Spectral gap of wires joined as a wheel with six spokes

The wires are AB, AC, AD, AE, AF, AG, BC, BG, CD, DE, EF, FG of length 1. The Hamiltonian is −d²/dx², with ψ continuous and outgoing slopes that add up to zero at each vertex, so λ₁ = 0. Bound the gap λ₂. Which wire's length matters most?

Bounds are rounded outwards (lower ones down, upper ones up). Percentages and ratios come from the printed bounds.

No single cut disconnects the graph, so rearrangement compares it with a ring of the same length 12: λ₂ ≥ π²/36 ≥ 0.274.

From above, take ψ linear on each wire, with A = 0, B = −1, C = 0, D = 1, E = 1, F = 0, G = −1.

wire | ℓ | ∫ψ′² | ∫ψ | ∫ψ²
AB | 1 | 1 | −1/2 | 1/3
AC | 1 | 0 | 0 | 0
AD | 1 | 1 | 1/2 | 1/3
AE | 1 | 1 | 1/2 | 1/3
AF | 1 | 0 | 0 | 0
AG | 1 | 1 | −1/2 | 1/3
BC | 1 | 1 | −1/2 | 1/3
BG | 1 | 0 | −1 | 1
CD | 1 | 1 | 1/2 | 1/3
DE | 1 | 0 | 1 | 1
EF | 1 | 1 | 1/2 | 1/3
FG | 1 | 1 | −1/2 | 1/3
all | 12 | 8 | 0 | 14/3

Its mean is zero, so λ₂ ≤ 8/(14/3) = 12/7 ≤ 1.715.

On all such functions, ∫ψ′² − 1.5∫ψ² has the diagonal (3, 1.5, 1.5, 1.5, 1.5, 1.5, 1.5) and the off-diagonals −1.25 for ℓ = 1. Of its pivots 3.00, 0.979, −2.22, 4.01, 1.65, 0.789, 0.687, one is negative, so these functions' gap exceeds 1.5. The rest of a general ψ vanishes at the vertices, adds its energy without a cross term, and costs at least π². By Cauchy–Schwarz, 1/λ₂ ≤ 1/1.5 + 1/π², so λ₂ ≥ 1.302. Dividing the wires into equal elements, the same two arguments give:

length | nodes | lower | upper | width/upper | time
1 | 7 | 1.46 | 1.72 | 15% | 2 ms
1/2 | 19 | 1.504 | 1.564 | 3.8% | 2 ms
1/4 | 43 | 1.512 | 1.528 | 1.0% | 3 ms
1/8 | 91 | 1.5146 | 1.5183 | 0.24% | 9 ms

On a wire of length ℓ, a solution of energy k² is fixed by its end values, which allows an exact count. The number of levels below k² is Σ⌊kℓ/π⌋ plus the number of negative Gaussian pivots of the vertex matrix with diagonal Σ cot kℓ and off-diagonals −1/sin kℓ.

Here every kℓ is below π, so only the pivots count.

k | pivots, A to G | count
1.2309 | 2.12, 0.531, −4.24, 2.39, 0.943, 0.00071, 0.00053 | 1
1.231 | 2.12, 0.530, −4.24, 2.39, 0.943, −0.00049, −0.00037 | 3

The count alone gives 1.51511 ≤ λ₂ ≤ 1.51537, and its lower bound is 5.5 times the first one.

Shortening a wire cannot lower λ₂. Here each in turn loses a length of 1/2.

wire | trial ψ at its vertices | new λ₂ ≥ | new λ₂ ≤ | change of midpoint
AB | 0, −1 | 1.5152 | 1.5153 | unresolved
AD | 0, 1 | 1.5152 | 1.5153 | unresolved
AE | 0, 1 | 1.5152 | 1.5153 | unresolved
AG | 0, −1 | 1.5152 | 1.5153 | unresolved
BC | −1, 0 | 1.6600 | 1.6602 | +9.6%
CD | 0, 1 | 1.6600 | 1.6602 | +9.6%
EF | 1, 0 | 1.6600 | 1.6602 | +9.6%
FG | 0, −1 | 1.6600 | 1.6602 | +9.6%
AC | 0, 0 | 1.5152 | 1.5153 | unresolved
AF | 0, 0 | 1.5152 | 1.5153 | unresolved
BG | −1, −1 | 1.6600 | 1.6602 | +9.6%
DE | 1, 1 | 1.6600 | 1.6602 | +9.6%

Among these, the largest rise is 9.6%, for BC, CD, EF, FG, BG or DE.